Choosing moments to bound the energy of a 12-site piece of the triangular lattice in the attractive Hubbard model

The sites, with one orbital each, lie on a triangular grid:

   1
 2   3   4
   5   6   7   8
     9      10  11  12

The 19 nearest-neighbour bonds are 1–2–3–4, 5–6–7–8, 10–11–12, 1–3, 2–5, 3–5, 3–6, 4–6, 4–7, 5–9, 6–9, 7–10, 8–10 and 8–11. The Hamiltonian is H = −t Σ hᵢⱼ + U Σ nᵢ↑nᵢ↓, where hᵢⱼ = Σσ (c†ᵢσ cⱼσ + h.c.) hops along a bond. Here t = −1 and U = −2, so energies are in units of |t|.

E₀ is the lowest energy of this finite lattice model with 10 electrons. Which of 10 families of constraints raise a lower bound on it most cheaply?

Bounds are rounded outwards (lower ones down, upper ones up). Unless stated otherwise, gaps and percentages come from the printed numbers.

The one-electron levels are −2.202, −1.844, −1.556, −1.277, −1, −0.753, −0.561, 0.421, 0.966, 1.480, 2.652 and 3.672, so 10 free electrons close a shell below a gap of 0.247, at a total of −15.76. With the interaction, the best determinant found gives E₀ ≤ −20.7363, and a Lanczos vector of spin 0 over 627,264 determinants gives E₀ ≤ −21.2826. Their difference, 0.5463, serves as the correlation energy.

A ground state makes the matrix ⟨A†B⟩ positive semidefinite for A, B in any list of operators, and has ⟨A†(Σnᵢ − 10)⟩ = 0, so the least ⟨H⟩ under these conditions is a lower bound. The first list has 1, cᵢσ, nᵢ, nᵢ↑nᵢ↓, cᵢ↑cᵢ↓, the spins Sᵢ and their adjoints. Averaging over spin rotations and the symmetry (8↔10) leaves 413 unknown moments, and the bound is −25.7561, which up to rounding is the free value plus U for five pairs. No state has the optimal moments found. They make site 6 empty, single and double with probabilities p₀ = 0.398, p₁ = 0.000 and p₂ = 0.602, for which Cauchy–Schwarz limits √(⟨h₃₆⟩² + ⟨h₄₆⟩² + ⟨h₅₆⟩² + ⟨h₆₇⟩² + ⟨h₆₉⟩²) to √(8p₁)(√p₀ + √p₂) = 0.00, yet they have √(0.555² + 1.035² + 0.585² + 0.668² + 1.193²) = 1.89.

At site 2 the equations of motion are
  [c₂↑, H] = c₁↑ + c₃↑ + c₅↑ − 2n₂↓c₂↑,
  [n₂↓c₂↑, H] = −2n₂↓c₂↑ + (n₂↓c₁↑ − S⁻₂c₁↓ + c†₁↓c₂↑c₂↓) + (n₂↓c₃↑ − S⁻₂c₃↓ + c†₃↓c₂↑c₂↓) + (n₂↓c₅↑ − S⁻₂c₅↓ + c†₅↓c₂↑c₂↓).
They suggest some of these 10 candidates, each taken together with adjoints, spin-rotated images and i ↔ j:
- Hubbard operators: nᵢ↓cᵢ↑ on the 12 sites
- spin-flip hops: c†ᵢ↑cⱼ↓ on the 19 bonds
- singlet pairs: cᵢ↑cⱼ↓ − cᵢ↓cⱼ↑ on the 19 bonds
- charge-dressed electrons: nᵢcⱼ↑ on the 19 bonds
- pair-dressed holes: c†ⱼ↓cᵢ↑cᵢ↓ on the 19 bonds
- spin twists: Sᵢ×Sⱼ on the 19 bonds
- assisted hops: Σσ (nᵢ,−σ − ½)c†ᵢσ cⱼσ on the 19 bonds
- distant pair dressings: c†ₖ↓cᵢ↑cᵢ↓ on the 19 pairs i, k two bonds apart
- two-site density matrices: ρ ⪰ 0 on the 19 bonds
- three-site density matrices: ρ ⪰ 0 on the 33 connected triples

Each round tries every candidate left. The table gives the share of the remaining gap that it closes, and in brackets the moments that it adds. Of those that close at least 2% and a third of the round's largest share, the best per added moment is kept. A row ends when its family is kept, and too large means over 3500 moments. Nothing tried in round 5 reaches 2%, so we stop there. Figures for sets whose bounds aren't printed use unrounded values.

candidate | round 1 | round 2 | round 3 | round 4 | round 5
Hubbard operators | 84% (167) | 80% (117)
spin-flip hops | 44% (453) | 25% (420) | 0.4% (420) | 0.1% (398) | too large
singlet pairs | 0% (328) | 8% (295) | 0.4% (295) | 0% (295) | too large
charge-dressed electrons | 0% (813) | 12% (763) | 46% (1023)
pair-dressed holes | 0% (779) | 19% (746) | 20% (1048) | 49% (1737)
spin twists | 0% (125) | 8% (125) | <0.1% (125) | 0% (125) | 0% (125)
assisted hops | 45% (1764) | 29% (1714) | 3% (1698) | 0.1% (1572) | too large
distant pair dressings | 0% (751) | 4% (751) | 7% (1013) | 16% (1870) | too large
two-site density matrices | 33% (50)
three-site density matrices | 65% (2018) | 47% (1968) | 19% (1920) | 11% (1595) | too large

round | added | moments | largest block | seconds for the kept set | E₀ ≥ | gap/correlation energy
1 | two-site density matrices | 463 | 22 | 0.3 | −24.2757 | 548%
2 | Hubbard operators | 580 | 22 | 0.3 | −21.8781 | 109%
3 | charge-dressed electrons | 1603 | 55 | 2.3 | −21.6048 | 59%
4 | pair-dressed holes | 3340 | 88 | 16 | −21.4484 | 30%

The pair-dressed holes work together with the two-site density matrices: they raise the bound by under 0.001 in round 1, but by 0.569 in round 2. Once the Hubbard operators are in, the gain from three-site density matrices falls from 1.417 to 0.116. Leaving one family out of the final set multiplies its gap by 1.01 (two-site density matrices), 13 (Hubbard operators), 2.9 (charge-dressed electrons) and 1.94 (pair-dressed holes).

Here are some uncertified moments of the optima found, beside the symmetry-averaged trial state's.

moment | round 1 | round 2 | round 4 | trial state
⟨n₁⟩ | 0.399 | 0.341 | 0.273 | 0.260
⟨n₂⟩ | 0.880 | 0.828 | 0.840 | 0.864
⟨n₃⟩ | 1.013 | 1.058 | 1.073 | 1.097
⟨n₄⟩ | 0.952 | 0.849 | 0.903 | 0.903
⟨n₅⟩ | 0.870 | 0.925 | 0.940 | 0.938
⟨n₁↑n₁↓⟩ | 0.172 | 0.094 | 0.054 | 0.045
⟨n₂↑n₂↓⟩ | 0.389 | 0.301 | 0.275 | 0.266
⟨n₃↑n₃↓⟩ | 0.450 | 0.384 | 0.359 | 0.355
⟨n₄↑n₄↓⟩ | 0.417 | 0.293 | 0.287 | 0.270
⟨n₅↑n₅↓⟩ | 0.380 | 0.312 | 0.293 | 0.284
⟨h₁₂⟩ | −0.683 | −0.584 | −0.525 | −0.528
⟨h₁₃⟩ | −0.672 | −0.623 | −0.587 | −0.580
⟨h₂₃⟩ | −0.713 | −0.633 | −0.633 | −0.658
⟨h₂₅⟩ | −1.073 | −1.062 | −1.150 | −1.217
⟨h₃₄⟩ | −1.055 | −0.971 | −1.059 | −1.126

The mean occupations per one-electron orbital, each rounded on its own, are:

level | round 1 | round 2 | round 4 | trial state
−2.202 | 1.993 | 1.935 | 1.955 | 1.946
−1.844 | 1.990 | 1.880 | 1.912 | 1.916
−1.556 | 1.981 | 1.801 | 1.871 | 1.884
−1.277 | 1.996 | 1.624 | 1.764 | 1.847
−1.000 | 1.516 | 1.802 | 1.860 | 1.932
−0.753 | 0.489 | 0.589 | 0.342 | 0.209
−0.561 | 0.019 | 0.239 | 0.123 | 0.091
0.421 | 0.007 | 0.064 | 0.061 | 0.056
0.966 | 0.004 | 0.025 | 0.037 | 0.038
1.480 | 0.004 | 0.021 | 0.031 | 0.035
2.652 | 0.001 | 0.014 | 0.027 | 0.028
3.672 | 0.001 | 0.007 | 0.017 | 0.019

With the multipliers checked in interval arithmetic, the families kept give −21.4484 ≤ E₀ ≤ −21.2826. For other values of U, here is the bracket with the first list and Hubbard operators, and the share of it that one more family closes. Families that would need 1800 moments or more in the original model are left out.

U | −8 | 1 | 2 | 4 | 8 | 16
E₀ ≤ | −45.034 | −13.623 | −12.103 | −10.065 | −8.267 | −7.117
E₀ ≥ | −46.712 | −14.115 | −13.170 | −12.063 | −11.100 | −10.447
spin-flip hops | 0% | 0% | 0% | 0% | 0% | 0%
singlet pairs | 0% | 0% | 0% | 0% | 0% | 0%
charge-dressed electrons | 58% | 30% | 25% | 24% | 30% | 40%
pair-dressed holes | 24% | 14% | 8% | 5% | 3% | 2%
spin twists | 0% | 0% | 0% | 0% | 0% | 0%
distant pair dressings | 3% | 6% | 3% | 2% | 1% | 1%
two-site density matrices | 12% | 20% | 19% | 21% | 32% | 45%